Testing second-order perturbation theory for a linear rotor in an axial field

(a) A linear rotor has H = L² + V with V = −2 cos θ + 2 cos²θ, in units of its rotational constant. E₀ is its lowest energy with L_z = 2. Let C be the energy through second order in P = V. First order is too high and the second-order term is negative, which suggests E₀ ≥ C. Prove or refute this.
(b) As in (a), with V = −2 cos θ + 4 cos²θ.
(c) As in (a), with V = −2 cos θ + 6 cos²θ.

Bounds are rounded outwards (lower ones down, upper ones up), energy variances are rounded up, and in the proof C is rounded towards E₀. Gaps and percentages come from the rounded numbers as printed.

(a) Writing ψ = f(θ) sin²θ e^(2iϕ) turns H into −∇² + V on f, where ∇²f = f″ + 5f′ cot θ, with weight sin⁵θ, and V gains the constant 6. With c = cos θ ∈ [−1, 1] and the constant 6 included, V = 2c² − 2c + 6.

Without P = 2c² − 2c the state is φ = 1, at energy 6. Averaging over the normalized measure, ⟨cⁿ⁺²⟩/⟨cⁿ⟩ = (n + 1)/(n + 7) and odd moments vanish, so ⟨c²⟩ = 1/7 and ⟨c⁴⟩ = 1/21. Then the first order is ⟨2c² − 2c⟩ = 2/7. The correction gφ solves −∇²g = −2c² + 2c + 2/7, and matching powers gives g = c/3 − c²/7. The second order is
  ⟨g(P − 2/7)⟩ = ⟨−2c⁴/7 + 20c³/21 − 92c²/147 − 2c/21⟩ = −2/147 − 92/1029 = −106/1029
so C = 6 + 2/7 − 106/1029 = 6362/1029 < 6.1828.

Let E₁ be the next level in this sector. Without V, level n is n(n + 5). Since
  V − 11/2 = 2c² − 2c + 1/2 = 2(c − 1/2)² ≥ 0
min–max gives E₁ ≥ 6 + 11/2 = 23/2. If E₁ ≥ ρ, then (H − E₀)(H − ρ) ≥ 0, so a state of mean energy η < ρ and variance σ² gives Temple's bounds η − σ²/(ρ − η) ≤ E₀ ≤ η.

For f = 1 + c/3, (H − 6)f = 2c³/3 + 4c²/3. Averaging over the normalized measure, ⟨cⁿ⁺²⟩/⟨cⁿ⟩ = (n + 1)/(n + 7) and odd moments vanish, so ⟨c²⟩ = 1/7, ⟨c⁴⟩ = 1/21 and ⟨c⁶⟩ = 5/231. Then
  ‖f‖² = ⟨c²/9 + 2c/3 + 1⟩ = 1/63 + 1 = 64/63
  (f, (H − 6)f) = ⟨2c⁴/9 + 10c³/9 + 4c²/3⟩ = 2/189 + 4/21 = 38/189
  ‖(H − 6)f‖² = ⟨4c⁶/9 + 16c⁵/9 + 16c⁴/9⟩ = 20/2079 + 16/189 = 28/297
so η = 6 + (38/189)/(64/63) = 595/96 and σ² = (28/297)/(64/63) − (19/96)² < 0.0537. Thus E₀ ≥ 595/96 − 0.0537/(23/2 − 595/96) > 6.1877. That exceeds C, so the claim is true here.

So 6.1877 ≤ E₀ ≤ 6.1980, a gap of 0.15% of the height above the bottom of the well (6.69). Numerically (uncertified) E₀ ≈ 6.19370. On the same scale the lower bound misses it by 0.090%, and the upper by 0.064%. C ≈ 6.18270 lies below the numerical E₀ by 0.16% of that scale.

(b) With c = cos θ ∈ [−1, 1] and the constant 6 included, V = 4c² − 2c + 6.

Without P = 4c² − 2c the state is φ = 1, at energy 6. Averaging over the normalized measure, ⟨cⁿ⁺²⟩/⟨cⁿ⟩ = (n + 1)/(n + 7) and odd moments vanish, so ⟨c²⟩ = 1/7 and ⟨c⁴⟩ = 1/21. Then the first order is ⟨4c² − 2c⟩ = 4/7. The correction gφ solves −∇²g = −4c² + 2c + 4/7, and matching powers gives g = c/3 − 2c²/7. The second order is
  ⟨g(P − 4/7)⟩ = ⟨−8c⁴/7 + 40c³/21 − 74c²/147 − 4c/21⟩ = −8/147 − 74/1029 = −130/1029
so C = 6 + 4/7 − 130/1029 = 6632/1029 < 6.4451.

Without V, level n is n(n + 5). Since
  V − 23/4 = 4c² − 2c + 1/4 = 4(c − 1/4)² ≥ 0
min–max gives E₁ ≥ 6 + 23/4 = 47/4.

For f = 1 + c/4 − c²/4, (H − 6)f = −c⁴ + 3c³/2 − c/2 + 1/2. Averaging over the normalized measure, ⟨cⁿ⁺²⟩/⟨cⁿ⟩ = (n + 1)/(n + 7) and odd moments vanish, so ⟨c²⟩ = 1/7, ⟨c⁴⟩ = 1/21, ⟨c⁶⟩ = 5/231 and ⟨c⁸⟩ = 5/429. Then
  ‖f‖² = ⟨c⁴/16 − c³/8 − 7c²/16 + c/2 + 1⟩ = 1/336 − 1/16 + 1 = 79/84
  (f, (H − 6)f) = ⟨c⁶/4 − 5c⁵/8 − 5c⁴/8 + 13c³/8 − c²/4 − 3c/8 + 1/2⟩ = 5/924 − 5/168 − 1/28 + 1/2 = 271/616
  ‖(H − 6)f‖² = ⟨c⁸ − 3c⁷ + 9c⁶/4 + c⁵ − 5c⁴/2 + 3c³/2 + c²/4 − c/2 + 1/4⟩ = 5/429 + 15/308 − 5/42 + 1/28 + 1/4 = 909/4004
so η = 6 + (271/616)/(79/84) = 11241/1738 and σ² = (909/4004)/(79/84) − (813/1738)² < 0.0226. Thus E₀ ≥ 11241/1738 − 0.0226/(47/4 − 11241/1738) > 6.4635. That exceeds C, so the claim is true here.

So 6.4635 ≤ E₀ ≤ 6.4678, a gap of 0.064% of the height above the bottom of the well (6.72). Numerically (uncertified) E₀ ≈ 6.46649. On the same scale the lower bound misses it by 0.044%, and the upper by 0.019%. C ≈ 6.44509 lies below the numerical E₀ by 0.32% of that scale.

(c) With c = cos θ ∈ [−1, 1] and the constant 6 included, V = 6c² − 2c + 6.

Without P = 6c² − 2c the state is φ = 1, at energy 6. Averaging over the normalized measure, ⟨cⁿ⁺²⟩/⟨cⁿ⟩ = (n + 1)/(n + 7) and odd moments vanish, so ⟨c²⟩ = 1/7 and ⟨c⁴⟩ = 1/21. Then the first order is ⟨6c² − 2c⟩ = 6/7. The correction gφ solves −∇²g = −6c² + 2c + 6/7, and matching powers gives g = c/3 − 3c²/7. The second order is
  ⟨g(P − 6/7)⟩ = ⟨−18c⁴/7 + 20c³/7 − 44c²/147 − 2c/7⟩ = −6/49 − 44/1029 = −170/1029
so C = 6 + 6/7 − 170/1029 = 6886/1029 < 6.6920.

For real W(θ), integrating ‖f′ + Wf‖² by parts gives H = A†A + U, with A = d/dθ + W and U = V + div W − W², where div W = W′ + 5W cot θ. As A†A ≥ 0, E₀ ≥ inf U, and a number lies under U if the difference can be written with no negative term. With W = (bc + a) sin θ, U = b²c⁴ + 2abc³ + (a² − b² + 7b + 6)c² + (−2ab + 6a − 2)c − a² − b + 6, and inf U is largest near a = 0.270 and b = −0.786. For W = (27/100 − 39c/50) sin θ,
  div W = −273c²/50 + 81c/50 + 39/50 and W² = −1521c⁴/2500 + 1053c³/2500 + 1071c²/2000 − 1053c/2500 + 729/10000
  U = 1521c⁴/2500 − 1053c³/2500 + 9c²/2000 + 103c/2500 + 67071/10000
  U − 1508/225 = (c + 1/6)²[(1521/2500)(c − 20/39)² + 39/2500] + c²/50 ≥ 0
so E₀ ≥ 1508/225 > 6.7022. That exceeds C, so the claim is true here.

Upper bound. The mean energy of any trial state is at least E₀. Take f = 1 + c/4, so that f′ = −(1/4) sin θ. Averaging over the normalized measure, ⟨cⁿ⁺²⟩/⟨cⁿ⟩ = (n + 1)/(n + 7) and odd moments vanish, so ⟨c²⟩ = 1/7 and ⟨c⁴⟩ = 1/21. Then
  norm = ⟨c²/16 + c/2 + 1⟩ = 1/112 + 1 = 113/112
  kinetic = ⟨−c²/16 + 1/16⟩ = −1/112 + 1/16 = 3/56
  potential = ⟨3c⁴/8 + 23c³/8 + 43c²/8 + c + 6⟩ = 1/56 + 43/56 + 6 = 95/14
and E₀ ≤ (3/56 + 95/14)/(113/112) = 766/113 < 6.7788.

A more flexible state does better. Take f = 1 + c/4 − c²/3, so that f′ = (2c/3 − 1/4) sin θ. With ⟨c⁶⟩ = 5/231 as well,
  norm = ⟨c⁴/9 − c³/6 − 29c²/48 + c/2 + 1⟩ = 1/189 − 29/336 + 1 = 397/432
  kinetic = ⟨−4c⁴/9 + c³/3 + 55c²/144 − c/3 + 1/16⟩ = −4/189 + 55/1008 + 1/16 = 145/1512
  potential = ⟨2c⁶/3 − 11c⁵/9 − 21c⁴/8 + 77c³/24 + 11c²/8 + c + 6⟩ = 10/693 − 1/8 + 11/56 + 6 = 1205/198
and E₀ ≤ (145/1512 + 1205/198)/(397/432) < 6.7268.

So 6.7022 ≤ E₀ ≤ 6.7268, a gap of 0.36% of the height above the bottom of the well (6.89). Numerically (uncertified) E₀ ≈ 6.72547. On the same scale the lower bound misses it by 0.34%, and the upper bounds 6.7788 and 6.7268 by 0.77% and 0.019%. C ≈ 6.69193 lies below the numerical E₀ by 0.49% of that scale.